Lehmann's and Ritz's bounds from two functions for a three-term power-law potential in three dimensions

A particle in three dimensions has H = −∇² + V with V = r²/10 + 2r − 16/r (ħ²/2m = 1). E₀ < E₁ < … are its levels with angular momentum ℓ = 1. Enclose E₀ and E₁ with 2 × 2 matrices.

Bounds, including those on roots, are rounded outwards (lower ones down, upper ones up). Percentage gaps come from the rounded numbers as printed.

Writing ψ = rYf(r), with Y a spherical harmonic, makes f a radial function in 5 dimensions, with ∇²f = f″ + 4f′/r and weight r⁴.

The Coulomb potential V₀ = −20/r has levels eₙ = −100/(n + 2)². Since
  r(V − V₀ − 29/5) = r³/10 + 2r² − 29r/5 + 4 = (r − 4/3)²(r/10 + 9/4) + r²/60 + r/45 ≥ 0
min–max gives E₂ ≥ −25/4 + 29/5 = −9/20 > −1/2.

Put K = H + 1/2, and take χ₁ = φ = e^(−3r) and χ₂ = rφ. Then Kχ₁ = (r²/10 + 2r − 17/2 − 4/r)φ and Kχ₂ = (r³/10 + 2r² − 17r/2 + 2 − 4/r)φ. Averaging over the normalized φ², ⟨rⁿ⁺¹⟩/⟨rⁿ⟩ = (n + 5)/6, so ⟨1/r²⟩ = 3, ⟨1/r⟩ = 3/2, ⟨r⟩ = 5/6, ⟨r²⟩ = 5/6, ⟨r³⟩ = 35/36, ⟨r⁴⟩ = 35/27, ⟨r⁵⟩ = 35/18 and ⟨r⁶⟩ = 175/54. Then
  A₁₁ = (χ₁, Kχ₁) = ⟨r²/10 + 2r − 17/2 − 4/r⟩ = 1/12 + 5/3 − 17/2 − 6 = −51/4
  A₁₂ = (χ₁, Kχ₂) = ⟨r³/10 + 2r² − 17r/2 + 2 − 4/r⟩ = 7/72 + 5/3 − 85/12 + 2 − 6 = −671/72
  A₂₂ = (χ₂, Kχ₂) = ⟨r⁴/10 + 2r³ − 17r²/2 + 2r − 4⟩ = 7/54 + 35/18 − 85/12 + 5/3 − 4 = −793/108
  B₁₁ = (Kχ₁, Kχ₁) = ⟨r⁴/100 + 2r³/5 + 23r²/10 − 174r/5 + 225/4 + 68/r + 16/r²⟩ = 7/540 + 7/18 + 23/12 − 29 + 225/4 + 102 + 48 = 96967/540
  B₁₂ = (Kχ₁, Kχ₂) = ⟨r⁵/100 + 2r⁴/5 + 23r³/10 − 171r²/5 + 1357r/20 + 9 + 26/r + 16/r²⟩ = 7/360 + 14/27 + 161/72 − 57/2 + 1357/24 + 9 + 39 + 48 = 136961/1080
  B₂₂ = (Kχ₂, Kχ₂) = ⟨r⁶/100 + 2r⁵/5 + 23r⁴/10 − 168r³/5 + 1589r²/20 − 50r + 72 − 16/r + 16/r²⟩ = 7/216 + 7/9 + 161/54 − 98/3 + 1589/24 − 125/3 + 72 − 24 + 48 = 275/3
and the overlaps are S = [[1, 5/6], [5/6, 5/6]]. A is negative definite, with determinant 35075/5184.

Write E = −1/2 − s. Ritz's det(A + sS) = 0 is 720s² − 12624s + 35075 = 0, with roots of at least 14.071 and 3.462. Lehmann's det(B + sA) = 0 is 7891875s² − 144101690s + 441150479 = 0, with roots of at most 14.37 and 3.891. The latter is Ritz's method for 1/K on the vectors Kχ, and gives lower bounds on E₀ and E₁, since K has no third negative level.

So −14.870 ≤ E₀ ≤ −14.571 and −4.391 ≤ E₁ ≤ −3.962, gaps of 2.8% and 4.0% of the numerical spacing. The uncertified numerical values are −14.7340 and −4.0198.